Two qubits with ZZ coupling, and one mode with anisotropic coupling

With Pauli matrices X, Y, Z and an untruncated oscillator a, in units of a's quantum,
H = 0.5(Z₁ + Z₂) − 0.5Z₁Z₂ + a†a + [(X₁ + X₂ − 0.5i(Y₁ + Y₂))a† + h.c.].
Bound the ground energy E from below, by sums of squares and by constraints on the ground state's moments.

Bounds are rounded outwards (lower ones down, upper ones up). Gaps and percentages come from the printed numbers, unless stated otherwise.

H is real and commutes with Z₁Z₂(−1)^(a†a) and the relabelling (2 → 1, 1 → 2). A Ritz state with up to 20 quanta gives E ≤ −4.12440, which is S ≈ 2.62 below the uncoupled level at −1.500. Dropping the square A†A with A = X₁ + X₂ − 0.5i(Y₁ + Y₂) + a leaves −2.5 − 0.5(Z₁ + Z₂) − 2X₁X₂ − 0.5(Y₁Y₂ + Z₁Z₂), so E ≥ −4.8028, a gap of 0.26 S.

Any other squares A†A may be dropped too, if what remains acts on the qubits alone. Letting A combine a, a† and qubit operators of the same symmetry gives −4.2570, closing 80% of that gap. Further terms in A, the best pair first, with the runners-up in brackets:
X₁X₂a and X₁X₂a†: −4.2411, 83% closed (in their place, the pair with Y₁Y₂a would reach about −4.2559 and that with Z₁Z₂a −4.2569).

Pruned and rounded, such a certificate is H = R + Σ Qᵢⱼvᵢ†vⱼ, with Q positive semidefinite and given by its lower triangle:
v = (X₁ + X₂, i(Y₁ + Y₂), X₁Z₂ + Z₁X₂, i(Y₁Z₂ + Z₁Y₂), a, a†),
Q = [1.002; −0.212, 0.315; −0.003, −0.213, 0.171; 0.048, 0.018, −0.023, 0.006; 0.878, −0.358, 0.134, 0.024, 0.88; 0.122, 0.142, −0.134, 0.024, 0, 0.12].
Expanding reproduces H's terms with oscillators, here up to adjoints and relabelling:
X₁a: 0.878 + 0.122 = 1
iY₁a: 0.358 + 0.142 = 0.5
a†a: 0.88 + 0.12 = 1
X₁Z₂a: 0.134 − 0.134 = 0
iY₁Z₂a: −0.024 + 0.024 = 0
What remains is R = −3.108 − 1.164(X₁X₂ + Y₁Y₂) − 1.16Z₁Z₂, whose lowest eigenvalue gives E ≥ −4.276. This short version closes 78% of the first gap.

Allowing every A that is linear in the oscillator is the same as minimizing ⟨H⟩ over moments of degree 2 with all ⟨A†A⟩ ≥ 0, and gives −4.1302. An eigenstate also has ⟨[H, O]⟩ = 0, which that optimum violates. Of the most violated cases, these four gain most, with shares from unrounded bounds:
[H, iY₁Z₂a] = −0.5Z₂ + 0.5iY₁X₂ + Y₁Y₂ − Z₁Z₂ − X₁a + X₁Z₂a − iY₁Z₂a − i(Y₁X₂a² − Y₁X₂a†a) + 2(Y₁Y₂a² + Y₁Y₂a†a − Z₁Z₂a² − Z₁Z₂a†a) has the mean −0.010. Imposed alone, it closes under 1% of what is left.
[H, iY₁a] = −0.5 − Z₁ − iY₁X₂ − 0.5Y₁Y₂ + X₁a − iY₁a − X₁Z₂a − 2(Z₁a² + Z₁a†a) has the mean −0.13. Imposed alone, it closes under 1% of what is left.
[H, X₁Z₂a] = −Z₂ + 0.5(X₁X₂ − Z₁Z₂) − iX₁Y₂ − iY₁a − X₁Z₂a + iY₁Z₂a − X₁X₂a² + X₁X₂a†a + Z₁Z₂a² − Z₁Z₂a†a − 2i(X₁Y₂a² + X₁Y₂a†a) has the mean 0.11. Imposed alone, it closes under 1% of what is left.
[H, X₁a] = −1 − 0.5Z₁ − X₁X₂ + 0.5iX₁Y₂ − X₁a + iY₁a − iY₁Z₂a + Z₁a² − Z₁a†a has the mean 0.077. Imposed alone, it closes under 1% of what is left.
A ground state has ⟨O†[H, O]⟩ ≥ 0 as well, since O cannot lower its energy. One case limits the fourth moment:
O = a²: ⟨2(X₁a†²a + X₂a†²a) − i(Y₁a†²a + Y₂a†²a) + 2a†²a²⟩ ≤ 0.

In the table O runs over the products whose commutator fits the degree, and ⟨Oᵢ†[H, Oⱼ]⟩ is a positive matrix.
constraints | moments | lower bound | gap/S | time
degree 2: squares | 19 | −4.1302 | 0.0022 | 10 ms
and [H, O] | 19 | −4.1301 | 0.0022 | 20 ms
and O†[H, O] | 19 | −4.1301 | 0.0022 | 40 ms
degree 4: squares alone | 44 | −4.1302 | 0.0022 | 40 ms
and O†[H, O] for O = a² | 44 | −4.1299 | 0.0021 | 30 ms
and [H, O] | 44 | −4.1269 | 9.5e-4 | 30 ms
and O†[H, O] | 44 | −4.12460* | 7.6e-5 | 0.1 s
*Proved, but the solver was too inaccurate to tell whether these constraints give more.
Squares of degree 4 alone gain nothing, as their quartic terms cannot cancel. The solver's residuals are bounded with the ground state's ‖aᵏψ‖ ≤ 3ᵏ, which follows from taking those powers for O. Maximizing ⟨H⟩ under the last row's constraints gives E ≤ −4.1187 with no trial state.

With ⟨H⟩ held below the Ritz bound, the sixth row encloses these moments of the equal mixture of ground states:
moment | first row's optimum (uncertified) | proved
⟨Z₁⟩ | −0.107 | [−0.113, −0.107]
⟨Z₁Z₂⟩ | 0.076 | [0.073, 0.080]
⟨X₁a⟩ | −1.934 | [−1.95, −1.91]
⟨iY₁a⟩ | −0.063 | [−0.063, −0.054]
⟨a²⟩ | 3.805 | [3.77, 3.83]
⟨a†a⟩ | 3.877 | [3.82, 3.91]